Classical Heisenberg spins on the star lattice, with J₁, J₂, J₃, J₄ and J₅

The infinite star lattice has sites (0,−5), (−5,0), (5,0), (3,1), (1,3), (0,5), repeated with periods (4,4) and (−4,8), with metric R² = x² + xy + y². Each site has a classical unit vector S in three dimensions, and H = Σ J Sᵢ·Sⱼ, counting each pair once, with couplings labelled by symmetry class.

class | R² | example | pairs per site
1 | 3 | (5,0) to (3,1) | 1
2 | 4 | (3,1) to (1,3) | 1/2
3 | 13 | (5,0) to (1,3) | 2
4 | 25 | (5,0) to (0,5) | 1
5 | 27 | (7,0) to (1,3) | 1

Bound the ground-state energy per site, E₀, for (J₁, J₂, J₃, J₄, J₅) = (8, 2, −1, −1, −2), (8, 8, 2, 3, 6), (−4, 2, 3, −2, 3) and (20, −7, −10, −3, 1).

Decimal bounds are rounded outwards (lower ones down, upper ones up). The field that saturates the spins is rounded up, and gaps come from the printed bounds.

The Luttinger–Tisza method relaxes |S| = 1 on every site to ⟨|S|²⟩ = 1 on average. The energy is then a quadratic form in Fourier modes, so E₀ ≥ min λ(k), where λ is the lowest eigenvalue of Λ = ½ Σ J e^(ik·r), summed over the separations r from one sublattice to another. Here k·r = ux + vy, and the sublattices are those of (1,3), (3,1), (0,5), (0,−5), (5,0) and (−5,0). The nonzero upper entries are
Λ₁₂ = (1/2)J₂ e^(i(2u−2v))
Λ₁₃ = (1/2)J₁ e^(i(−u+2v)) + (1/2)J₅ e^(i(3u−6v))
Λ₁₄ = (1/2)J₃(e^(i(3u−4v)) + e^(i(−u+4v))) + (1/2)J₄ e^(−5iu)
Λ₁₅ = (1/2)J₃(e^(i(4u−3v)) + e^(i(−4u+v))) + (1/2)J₄ e^(5iv)
Λ₁₆ = (1/2)J₁ e^(i(−2u+v)) + (1/2)J₅ e^(i(6u−3v))
Λ₂₃ = (1/2)J₃(e^(i(u−4v)) + e^(i(−3u+4v))) + (1/2)J₄ e^(5iu)
Λ₂₄ = (1/2)J₁ e^(i(u−2v)) + (1/2)J₅ e^(i(−3u+6v))
Λ₂₅ = (1/2)J₁ e^(i(2u−v)) + (1/2)J₅ e^(i(−6u+3v))
Λ₂₆ = (1/2)J₃(e^(i(4u−v)) + e^(i(−4u+3v))) + (1/2)J₄ e^(−5iv)
Λ₃₄ = (1/2)J₂ e^(2iv)
Λ₃₅ = (1/2)J₃(e^(i(u+3v)) + e^(i(−3u−v))) + (1/2)J₄ e^(i(5u−5v))
Λ₃₆ = (1/2)J₁ e^(i(−u−v)) + (1/2)J₅ e^(i(3u+3v))
Λ₄₅ = (1/2)J₁ e^(i(u+v)) + (1/2)J₅ e^(i(−3u−3v))
Λ₄₆ = (1/2)J₃(e^(i(3u+v)) + e^(i(−u−3v))) + (1/2)J₄ e^(i(−5u+5v))
Λ₅₆ = (1/2)J₂ e^(2iu)

Symmetric points of the zone, with some exact eigenvalues, are:
k₁ = (0°, 0°): (J₂ − J₁ − 2J₃ − J₄ − J₅)/2 (×2), (2J₁ − J₂ − 4J₃ − 2J₄ + 2J₅)/2, (2J₃ + J₄ − J₁ − J₂ − J₅)/2 (×2), (2J₁ + J₂ + 4J₃ + 2J₄ + 2J₅)/2
k₂ = (30°, 0°): (2J₃ − J₁ − J₂ − 2J₄ − J₅)/2, (J₂ + 2J₄ − J₁ − 2J₃ − J₅)/2, and four more
k₃ = (30°, 15°): (J₂ + J₄ − J₁ − 2J₃ − J₅)/2, (2J₃ − J₁ − J₂ − J₄ − J₅)/2, and four more

For (8, 2, −1, −1, −2), in terms of each class's mean C = ⟨Sᵢ·Sⱼ⟩, the energy per site is E = 8C₁ + C₂ − 2C₃ − C₄ − 2C₅ ≥ −14. A squared sum of the spins a, b, c, … of a cluster is never negative, and averaging it over the cluster's symmetry images constrains these means. Brackets give the classes of its pairs. Elaborate squares can do better than simple ones, but are listed only where they match the best bound from λ.
On the equilateral triangle a (4,−1), b (5,0), c (3,1) [all pairs in class 1], ⟨|a + b + c|²⟩ = 3 + 6C₁, so L₁ = 1 + 2C₁ ≥ 0.
On the triangle a (5,0), b (3,1), c (0,5) [ab in class 1; bc in 3; ac in 4], L₂ = ⟨|a + b − c|²⟩ = 3 + 2C₁ − 2C₃ − 2C₄ ≥ 0.
On a (4,−3), b (7,0), c (3,1), d (1,3) [cd in 2; ac, bc in 3; ab, ad, bd in 5], L₃ = ⟨|c + 2d − a − b|²⟩ = 7 + 4C₂ − 4C₃ − 6C₅ ≥ 0. So E + 29/4 = (7/2)L₁ + (1/2)L₂ + (1/4)L₃ + (1/2)(1 − C₅) ≥ 0.
In floating point, λ = −11/2, −6.0664, −6.0642 at the symmetric points. The least found is −6.3293, at k = (19.3°, 0°). A grid of N steps along each reciprocal period misses at most B(2π/N)²/8, where B sums bounds on Λ's second derivatives in those phases. With B = 349/72, the grids N = 8, 64, 8192 (refined only where needed, in interval arithmetic) have the least λ = −6.3115, −6.3288, −6.3293, and so prove E₀ ≥ −6.69, −6.3347, −6.3294, in 1 s. The eigenvector there would need |S|² = (1.39, 1.39, 0.22, 0.22, 1.39, 1.39) on the sublattices.
Coplanar spins at azimuth k·r + φ on the site at r (one φ for each sublattice), with k = (30°, 1.5°), φ = (0°, −132°, −102°, −30°, 54°, 174°), all at polar angle 90° (as whenever none is given), have C = (−0.49678, −0.16079, 0.01168, −0.01523, 0.96670) and E ≤ −6.0765. Noncoplanar spins, optimized in the 24-site cell with periods (12,0), (−8,16) (directions not listed), have C = (−0.4923, −0.1086, −0.0107, 0.4080, 0.8739) and E ≤ −6.1814. So −6.3294 ≤ E₀ ≤ −6.1814. Relative to the size of the upper bound, the gaps were 126% (bonds), 17% (squares) and 2.4% (Luttinger–Tisza). The lower bound used only ⟨|S|²⟩ = 1, so it holds for every mode. The uniform mode has eigenvalue 4, so at magnetization M, E ≥ −6.3294 + 10.3294M², and a field h ≥ 20.66, which adds −hM, saturates the spins.

For (8, 8, 2, 3, 6), E = 8C₁ + 4C₂ + 4C₃ + 3C₄ + 6C₅ ≥ −25.
On (4,−3), (7,0), (1,3) [all pairs in class 5], ⟨|a + b + c|²⟩ = 3 + 6C₅, so L₄ = 1 + 2C₅ ≥ 0.
On a (5,0), b (7,0), c (3,1), d (1,3) [ac in 1; ab, cd in 2; ad, bc in 3; bd in 5], ⟨|a + b + c + d|²⟩ = 4 + 2C₁ + 4C₂ + 4C₃ + 2C₅, so L₅ = 2 + C₁ + 2C₂ + 2C₃ + C₅ ≥ 0. So E + 12 = 3L₁ + 2L₄ + 2L₅ + 3(1 + C₄) ≥ 0.
Here λ = −15/2, −12, −21/2 at the symmetric points. The least found is −12, at k₂.
Coplanar spins with k = (30°, 0°), φ = (0°, 120°, 150°, −30°, 180°, −60°) have C = (−1/2, −1, 1/2, −1, −1/2) and E = −12. So E₀ = −12. The gaps were 108% (bonds) and 0 (squares).

For (−4, 2, 3, −2, 3), E = −4C₁ + C₂ + 6C₃ − 2C₄ + 3C₅ ≥ −16.
On a (4,−1), b (5,0), c (3,1), d (1,3) [ab, ac, bc in 1; cd in 2; ad, bd in 3], L₆ = ⟨|2c + d − a − b|²⟩ = 7 − 6C₁ + 4C₂ − 4C₃ ≥ 0.
On a (4,−3), b (5,0), c (7,0), d (3,1), e (1,3) [bd in 1; bc, de in 2; ab, ad, be, cd in 3; ac, ae, ce in 5], L₇ = ⟨|a + b + c + d + e|²⟩ = 5 + 2C₁ + 4C₂ + 8C₃ + 6C₅ ≥ 0.
On a (5,0), b (3,1), c (1,3), d (0,5) [ab, cd in 1; bc in 2; ac, bd in 3; ad in 4], ⟨|b + d − a − c|²⟩ = 4 − 4C₁ − 2C₂ + 4C₃ − 2C₄, so L₈ = 2 − 2C₁ − C₂ + 2C₃ − C₄ ≥ 0.
On the sites of L₂, L₉ = ⟨|b + c − a|²⟩ = 3 − 2C₁ + 2C₃ − 2C₄ ≥ 0.
On the sites of L₃, ⟨|a + b + c + d|²⟩ = 4 + 2C₂ + 4C₃ + 6C₅, so L₁₀ = 2 + C₂ + 2C₃ + 3C₅ ≥ 0. So E + 112/15 = (1/5)L₆ + (1/3)L₇ + (22/15)L₈ + (4/15)L₉ + (1/3)L₁₀ ≥ 0.
Here λ = −6, −6.5597, −7.0523 at the symmetric points. The least found is −7.0523, at k₃. With B = 63/8, the grids N = 8, 64, 8192 each have the least λ = −7.05234, and so prove E₀ ≥ −7.66, −7.0619, −7.0524, in 0.7 s.
Coplanar spins with k = (0°, 19.6°), φ = (0°, 155.7°, −24.3°, 180°, 167.8°, −12.2°) have C = (0.983164, −0.630799, −0.506343, −0.381579, −0.044716) and E ≤ −6.9725. Noncoplanar spins, optimized in the 24-site cell with periods (8,8), (−8,16) (directions not listed), have C = (0.93974, −0.67682, −0.41921, −0.10133, −0.10133) and E ≤ −7.0523. So −7.0524 ≤ E₀ ≤ −7.0523. The gaps were 127% (bonds), 5.9% (squares) and 0.0014% (Luttinger–Tisza, all from the grid and rounding).

For (20, −7, −10, −3, 1), E = 20C₁ − (7/2)C₂ − 20C₃ − 3C₄ + C₅ ≥ −95/2.
On (4,−1), (5,0), (1,3) [ab in 1; ac, bc in 3], L₁₁ = ⟨|a + b − c|²⟩ = 3 + 2C₁ − 4C₃ ≥ 0.
On the sites of L₈, ⟨|2a + b − c − 2d|²⟩ = 10 + 8C₁ − 2C₂ − 8C₃ − 8C₄, so L₁₂ = 5 + 4C₁ − C₂ − 4C₃ − 4C₄ ≥ 0.
On the sites of L₆, ⟨|2a + 2b + c − d|²⟩ = 10 + 16C₁ − 2C₂ − 8C₃, so L₁₃ = 5 + 8C₁ − C₂ − 4C₃ ≥ 0.
On a (4,−1), b (5,0), c (7,0), d (3,1), e (1,3) [ab, ad, bd in 1; bc, de in 2; ac, ae, be, cd in 3; ce in 5], ⟨|2a + b − c + d − e|²⟩ = 8 + 10C₁ − 4C₂ − 12C₃ + 2C₅, so L₁₄ = 4 + 5C₁ − 2C₂ − 6C₃ + C₅ ≥ 0. So E + 37/2 = L₁ + 2L₁₁ + (3/4)L₁₂ + (3/4)L₁₃ + L₁₄ ≥ 0.
Here λ = −37/2, −14, −31/2 at the symmetric points. The least found is −37/2, at k₁.
Coplanar spins with k = (0°, 0°), φ = (0°, 180°, 120°, −60°, 60°, −120°) have C = (−1/2, −1, 1/2, 1/2, −1/2) and E = −37/2. So E₀ = −37/2. The gaps were 157% (bonds) and 0 (squares).